Xe¹²⁺ with a weaker or stronger exclusion principle

Xe¹²⁺ (molybdenum-like xenon) has 42 electrons and a fixed nucleus, with H = Σᵢ(−½∇ᵢ² − 54/rᵢ) + W (continuum, nonrelativistic, atomic units), where W sums 1/rᵢⱼ over 861 pairs. Suppose that the electrons were fermions with g spin states: g = 2 is the real case, and g = 42 has the same lowest energy as bosons. Bound the lowest energy E(g) for g = 1, 2, 3, 4, 12 and 42.

Bounds on energies and on their ratios are rounded outwards (lower ones down, upper ones up). Gaps and percentages come from the printed numbers.

Without W, shell n holds gn² particles at −1458/n²:

g | shell populations | Σ 1/(2n²) | E(g) ≥
1 | 1, 4, 9, 16, 12 | 56/25 | −6532
2 | 2, 8, 18, 14 | 55/16 | −10024
3 | 3, 12, 27 | 9/2 | −13122
4 | 4, 16, 22 | 47/9 | −15228
12 | 12, 30 | 39/4 | −28431
42 | 42 | 21 | −61236

Smearing the 42 electrons to Gaussians of width s lowers their repulsion, and their difference from a screening charge (charges q shaped like exp(−r²/a²)) has a positive Coulomb energy. Dropping that square gives Onsager's inequality W ≥ Σᵢu(rᵢ) − D, with u(r) = maxₛ[Σq erf(r/√(a² + s²))/r − 1/(√(2π)s)] and D = ΣΣqq′/√(π(a² + a′²)). That leaves independent electrons, whose lowest levels we add up. This holds for every g, with g(2l + 1) places in each level of −½∇² − 54/r + u.

For g = 1, (q, a) = (2, 0.047), (6.8, 0.14), (16.5, 0.38), (16.5, 0.95) gives D ≤ 1550.90 and, per electron, the lower bounds 1s −1313.26, 2s −244.16, 2p³ −238.97, 3s −70.72, 3p³ −67.80, 3d⁵ −61.99, 4s −24.34, 4p³ −22.85, 4d⁵ −19.93, 4f⁷ −15.82, 5s −10.17, 5p³ −9.48, 5d⁵ −8.18, 5f³ −6.47, so E(1) ≥ −3260.60 − 1550.90 ≥ −4812. Hartree–Fock for 1s 2s 2p³ 3s 3p³ 3d⁵ 4s 4p³ 4d⁵ 4f⁷ 5s 5p³ 5d⁵ 5f³ gives E(1) ≤ −4735.

For g = 2, (q, a) = (1.8, 0.028), (6, 0.081), (16.7, 0.22), (17.4, 0.62) gives D ≤ 2445.18 (the unrounded sum of self-energies near 46.2, 177, 506, 195 and cross terms near 142, 153, 56.9, 482, 188, 498) and, per electron, the lower bounds 1s² −1235.40, 2s² −198.05, 2p⁶ −188.00, 3s² −48.69, 3p⁶ −44.27, 3d¹⁰ −35.83, 4s² −15.90, 4p⁶ −14.22, 4d⁶ −11.21, so E(2) ≥ −4900.58 − 2445.18 ≥ −7346. Hartree–Fock for [Kr] 4d⁶ gives E(2) ≤ −7185.

For g = 3, (q, a) = (2.4, 0.024), (9.1, 0.081), (17.6, 0.24), (12.8, 0.4) gives D ≤ 3338.19 and, per electron, the lower bounds 1s³ −1173.02, 2s³ −164.72, 2p⁹ −151.11, 3s³ −33.89, 3p⁹ −28.89, 3d¹⁵ −19.71, so E(3) ≥ −6030.54 − 3338.19 ≥ −9369. Hartree–Fock for 1s³ 2s³ 2p⁹ 3s³ 3p⁹ 3d¹⁵ gives E(3) ≤ −9126.

For g = 4, (q, a) = (2.6, 0.021), (4.9, 0.06), (11.3, 0.11), (23, 0.34) gives D ≤ 3779.77 and, per electron, the lower bounds 1s⁴ −1129.67, 2s⁴ −150.07, 2p¹² −133.43, 3s⁴ −31.70, 3p¹² −26.53, 3d⁶ −17.80, so E(4) ≥ −7272.08 − 3779.77 ≥ −11052. Hartree–Fock for 1s⁴ 2s⁴ 2p¹² 3s⁴ 3p¹² 3d⁶ gives E(4) ≤ −10750.

For g = 12, (q, a) = (3.2, 0.014), (7.9, 0.03), (18, 0.11), (12.7, 0.19) gives D ≤ 7494.70 and, per electron, the lower bounds 1s¹² −896.37, 2s¹² −78.58, 2p¹⁸ −54.86, so E(12) ≥ −12686.88 − 7494.70 ≥ −20182. Hartree–Fock for 1s¹² 2s¹² 2p¹⁸ gives E(12) ≤ −19475.

For g = 42, (q, a) = (5.1, 0.012), (22.6, 0.027), (14.2, 0.056) gives D ≤ 21501.35 (the unrounded sum of self-energies near 865, 7547, 1436 and cross terms near 4402, 1427, 5825) and, per electron, the lower bounds 1s⁴² −396.64, so E(42) ≥ −16658.88 − 21501.35 ≥ −38161. Hartree–Fock for 1s⁴² gives E(42) ≤ −36138. By hand, 42 copies of exp(−ζr) with ζ = 54 − 5 × 41/16 = 41.1875 give −42ζ²/2 ≤ −35624.

Each gap, split by evaluating the steps in the determinant, against its exchange and self-interaction energy X (uncertified):

g | gap | gap/upper bound's size | smearing loss | dropped square | the rest | X | gap/X
1 | 77 | 1.6% | 28 | 47 | 2 | 136 | 0.57
2 | 161 | 2.2% | 70 | 89 | 2 | 172 | 0.94
3 | 243 | 2.7% | 109 | 132 | 2 | 201 | 1.2
4 | 302 | 2.8% | 135 | 163 | 4 | 216 | 1.4
12 | 707 | 3.6% | 304 | 395 | 8 | 312 | 2.3
42 | 2023 | 5.6% | 797 | 1203 | 23 | 514 | 3.9

Thomas–Fermi theory would make E proportional to g^(2/3), which ratios of the bounds can test.

g | (g/2)^(2/3) | E(g)/E(2), certified | that scaling is
1 | 0.630 | 0.644 to 0.670 | too small
3 | 1.310 | 1.242 to 1.304 | too large
4 | 1.587 | 1.463 to 1.539 | too large
12 | 3.302 | 2.651 to 2.809 | too large
42 | 7.612 | 4.919 to 5.312 | too large

So the exclusion principle costs Xe¹²⁺ between 28792 and 30976 hartree.